Density-matrix bounds for triazene (H₂NNNH) as it twists about N1–N2, (6e, 6o)

The model geometry is planar Cs, with these bond lengths in Å: N1–N2 1.32; N2–N3 1.24; N1–H1 1.02; N1–H2 1.01; N3–H3 1.04. Angles: N3–N2–N1 120°, H1–N1–N2 122°, H2–N1–N2 117°, H3–N3–N2 112°. Dihedrals: N3–N2–N1–H1 0°, H3–N3–N2–N1 0°. From there the two halves turn rigidly about N1–N2, until the dihedral H1–N1–N2–N3 is θ = 0°, 20°, 40°, 55°, 70°, 80° and 90°. At each point H is the Coulomb Hamiltonian of 6 electrons in the 6 natural orbitals of a singlet CASSCF/cc-pVDZ solution, with 9 inner orbitals kept full. This finite model is defined by its integrals in double precision, and its lower bounds say nothing about the continuum.

Orbitals at 0° (main atomic weights):
1: σ(N1–N2, N1–H1); N1 2p 31%, N1 2s 27%, N2 2p 21%
2: σ(N1–N2, N1–H1); N1 2p 51%, N2 2p 23%
3: π(N2–N3); N3 2p 57%, N2 2p 40%
4: π*(N2–N3); N2 2p 50%, N3 2p 43%
5: σ*(N1–N2, N1–H1); H1 1s 31%, N1 2s 23%, N2 2p 20%
6: σ*(N1–N2, N1–H1); N1 2p 42%, H1 1s 27%

E(θ) is H's lowest singlet eigenvalue, in millihartree (mEh) from −165.019 hartree. The correlation energy will mean its depth below the restricted Hartree–Fock solution of H that is reached from Φ, the closed-shell determinant of these orbitals with most weight in that state. How do the lower bounds hold up along this path, and do MP2 or coupled cluster fall below them?

Energy bounds are rounded outwards (lower ones down, upper ones up), and MP2, CCSD and CCSD(T) energies towards E. The bounds' gaps, and the percentages that follow, come from the printed numbers.

⟨H⟩ is linear in the one- and two-electron density matrices (the moments), so its minimum under conditions that every state obeys is a lower bound, here certified in interval arithmetic. The minimizing moments are called the optimum. With annihilators a, occupations n = a†a and their total N, ⟨B†B⟩ ≥ 0 for any linear combination B of monomials aa (D), a†a† (Q) or a†a (G). For aaa (T1) or a†aa (T2), the three-electron terms cancel in ⟨B†B + BB†⟩ ≥ 0. The moments are spin-invariant, and obey the sum rules ⟨X(N − 6)⟩ = ⟨XS_z⟩ = 0 for X = 1 or a†a.

Full CI gives the trial state Ψ, which is numerically exact, so the gaps below are the lower bounds' own slack.
θ | natural occupations | weight of Φ | correlation energy | E ≤
0° | 1.98 1.98 1.91 0.09 0.02 0.02 | 0.94 | 79.8 | −80.014
20° | 1.98 1.98 1.90 0.10 0.02 0.02 | 0.94 | 80.6 | −77.200
40° | 1.98 1.98 1.90 0.10 0.02 0.02 | 0.93 | 82.4 | −69.422
55° | 1.98 1.98 1.90 0.10 0.02 0.02 | 0.93 | 84.0 | −61.674
70° | 1.98 1.98 1.89 0.11 0.02 0.02 | 0.93 | 85.3 | −54.298
80° | 1.98 1.98 1.89 0.11 0.02 0.02 | 0.93 | 85.7 | −50.866
90° | 1.98 1.98 1.89 0.11 0.02 0.02 | 0.93 | 85.9 | −49.492

Lower bounds, with each gap as a share of the correlation energy:
θ | DQ | DQG | DQG+T1 | DQG+T1+T2
0° | −201.1 (152%) | −82.76 (3.4%) | −80.547 (0.67%) | −80.074 (0.075%)
20° | −198.4 (150%) | −80.08 (3.6%) | −77.744 (0.67%) | −77.261 (0.076%)
40° | −191.0 (148%) | −72.64 (3.9%) | −70.000 (0.70%) | −69.487 (0.079%)
55° | −183.6 (145%) | −65.27 (4.3%) | −62.293 (0.74%) | −61.744 (0.083%)
70° | −177.0 (144%) | −58.35 (4.8%) | −54.969 (0.79%) | −54.375 (0.090%)
80° | −174.1 (144%) | −55.19 (5.0%) | −51.567 (0.82%) | −50.946 (0.093%)
90° | −173.0 (144%) | −53.96 (5.2%) | −50.208 (0.83%) | −49.574 (0.095%)
mean seconds | 0.08 | 0.2 | 0.3 | 1.8

Next is the DQG optimum, uncertified. An eigenvalue is the least value of a condition's mean square over B with coefficients of norm 1 (– if above −10⁻⁵).
θ | DQG gap | largest difference from Ψ's occupations | T1 eigenvalue | T2 eigenvalue | gap closed by T1
0° | 2.746 | 0.0022 | −0.0033 | −0.0048 | 81%
20° | 2.88 | 0.0022 | −0.0035 | −0.0049 | 81%
40° | 3.218 | 0.0023 | −0.0037 | −0.0052 | 82%
55° | 3.596 | 0.0023 | −0.0038 | −0.0055 | 83%
70° | 4.052 | 0.0024 | −0.0039 | −0.0058 | 83%
80° | 4.324 | 0.0026 | −0.0040 | −0.0060 | 84%
90° | 4.468 | 0.0027 | −0.0040 | −0.0062 | 84%

At 0°, Ψ has the leading weights |222000⟩ 0.937, |220200⟩ 0.045, |112011⟩ 0.0068 (digits are occupations of that point's natural orbitals, in order). The DQG optimum violates T2, for example on orbitals 3 [π(N2–N3)] and 5, 6 [σ*(N1–N2, N1–H1)]. Take B₁ = a†₅↓a₆↑a₅↑ and B₂ = a†₃↓a₆↑a₃↑ (braces are anticommutators).
rounded mean of | Ψ | DQG
{B₁†, B₁} = n₅↑(1−n₅↓)n₆↑ + (1−n₅↑)n₅↓(1−n₆↑) = n₅↓ − n₅↑n₅↓ + n₅↑n₆↑ − n₅↓n₆↑ | 0.0011 | 0.0003
{B₂†, B₂} = n₃↑(1−n₃↓)n₆↑ + (1−n₃↑)n₃↓(1−n₆↑) | 0.0007 | −0.0001
{B₁†, B₂} = [n₆↑ + (1−n₆↑)]a†₃↓a†₅↑a₅↓a₃↑ = a†₃↓a†₅↑a₅↓a₃↑ | 0.0002 | 0.0010
The last column's −0.0001 for B₂ is already impossible, and the cross term makes it worse. For B = B₁ − B₂, ⟨B†B + BB†⟩ = 0.0003 − 0.0001 − 2×0.0010 = −0.0018, against 0.0014 in Ψ. Alone, this 2×2 block gives E ≥ −82.73, closing 1.1% of the gap.

That optimum also violates T1, for example on orbitals 3 [π(N2–N3)], 4 [π*(N2–N3)] and 5 [σ*(N1–N2, N1–H1)]. Take B₁ = a₅↑a₄↑a₃↓ and B₂ = a₅↓a₄↑a₃↑.
rounded mean of | Ψ | DQG
{B₁†, B₁} = n₃↓n₄↑n₅↑ + (1−n₃↓)(1−n₄↑)(1−n₅↑) = 1 − n₃↓ − n₄↑ − n₅↑ + n₃↓n₄↑ + n₃↓n₅↑ + n₄↑n₅↑ | 0.0004 | 0.0001
{B₂†, B₂} = n₃↑n₄↑n₅↓ + (1−n₃↑)(1−n₄↑)(1−n₅↓) | 0.0002 | 0.0001
{B₁†, B₂} = [n₄↑ + (1−n₄↑)]a†₃↓a†₅↑a₅↓a₃↑ = a†₃↓a†₅↑a₅↓a₃↑ | 0.0002 | 0.0010
In the last column the cross term's size exceeds the Cauchy–Schwarz limit √(0.0001×0.0001) = 0.0001. For B = B₁ − B₂, ⟨B†B + BB†⟩ = 0.0001 + 0.0001 − 2×0.0010 = −0.0018, against 0.0002 in Ψ. Alone, this 2×2 block gives E ≥ −82.74, closing 0.7% of the gap.

At 90°, where the DQG gap is largest in mEh, Ψ has the leading weights |222000⟩ 0.929, |220200⟩ 0.052, |112011⟩ 0.0058. The DQG optimum violates T1, for example on orbitals 2 [σ(N1–N2, N1–H1)], 3 [π(N2–N3)], 4 [π*(N2–N3)] and 6 [σ*(N1–N2, N1–H1)]. Take B₁ = a₆↑a₃↓a₃↑ and B₂ = a₄↑a₃↑a₂↓.
rounded mean of | Ψ | DQG
{B₁†, B₁} = n₃↑n₃↓n₆↑ + (1−n₃↑)(1−n₃↓)(1−n₆↑) = 1 − n₃↑ − n₃↓ − n₆↑ + n₃↑n₃↓ + n₃↑n₆↑ + n₃↓n₆↑ | 0.0595 | 0.0564
{B₂†, B₂} = n₂↓n₃↑n₄↑ + (1−n₂↓)(1−n₃↑)(1−n₄↑) | 0.0006 | 0.0000
{B₁†, B₂} = −[n₃↑ + (1−n₃↑)]a†₃↓a†₆↑a₄↑a₂↓ = −a†₃↓a†₆↑a₄↑a₂↓ | 0.0030 | 0.0067
In the last column B₂ has a mean square of about zero, which by Cauchy–Schwarz leaves no room for such a cross term. For B = B₁ − 6B₂, ⟨B†B + BB†⟩ = 0.0564 + 36×0.0000 − 12×0.0067 = −0.0240, against 0.0451 in Ψ. Alone, this 2×2 block gives E ≥ −53.90, closing 1.3% of the gap.

That optimum also violates T2, for example on orbitals 2 [σ(N1–N2, N1–H1)], 3 [π(N2–N3)], 4 [π*(N2–N3)] and 6 [σ*(N1–N2, N1–H1)]. Take B₁ = a†₄↓a₆↑a₃↓ and B₂ = a†₄↓a₄↑a₂↓.
rounded mean of | Ψ | DQG
{B₁†, B₁} = n₃↓(1−n₄↓)n₆↑ + (1−n₃↓)n₄↓(1−n₆↑) = n₄↓ − n₃↓n₄↓ + n₃↓n₆↑ − n₄↓n₆↑ | 0.0602 | 0.0571
{B₂†, B₂} = n₂↓n₄↑(1−n₄↓) + (1−n₂↓)(1−n₄↑)n₄↓ | 0.0010 | −0.0002
{B₁†, B₂} = [(1−n₄↓) + n₄↓]a†₃↓a†₆↑a₄↑a₂↓ = a†₃↓a†₆↑a₄↑a₂↓ | −0.0030 | −0.0067
The last column's −0.0002 for B₂ is already impossible, and the cross term makes it worse. For B = B₁ + 5B₂, ⟨B†B + BB†⟩ = 0.0571 − 25×0.0002 − 10×0.0067 = −0.0149, against 0.0552 in Ψ. Alone, this 2×2 block gives E ≥ −53.91, closing 1.1% of the gap.

MP2, CCSD (iterated from the CISD amplitudes) and CCSD(T) are floating-point values for the same H, on the restricted Hartree–Fock solution that Φ relaxes to.
θ | HOMO–LUMO gap (hartree) | MP2 | CCSD | CCSD(T)
0° | 0.71 | −52.1 | −79.881 | −79.966
20° | 0.71 | −49.0 | −77.057 | −77.148
40° | 0.70 | −40.3 | −69.262 | −69.362
55° | 0.70 | −31.9 | −61.498 | −61.607
70° | 0.70 | −24.0 | −54.107 | −54.226
80° | 0.70 | −20.4 | −50.670 | −50.791
90° | 0.70 | −19.0 | −49.29 | −49.416
All the values shown lie above the upper bounds, and so above E.

One point's lower bound and another's upper bound enclose E(90°) − E(0°), which the trial energies put at 30.522.
conditions | at least | at most | width over that
DQG | −53.96 − (−80.014) = 26.054 | −49.492 − (−82.76) = 33.268 | 24%
DQG+T1 | −50.208 − (−80.014) = 29.806 | −49.492 − (−80.547) = 31.055 | 4.1%
DQG+T1+T2 | −49.574 − (−80.014) = 30.44 | −49.492 − (−80.074) = 30.582 | 0.47%
DQG+T1 proves that 0° is the lowest of these points in this orbital space, whereas DQG cannot rule out 20°.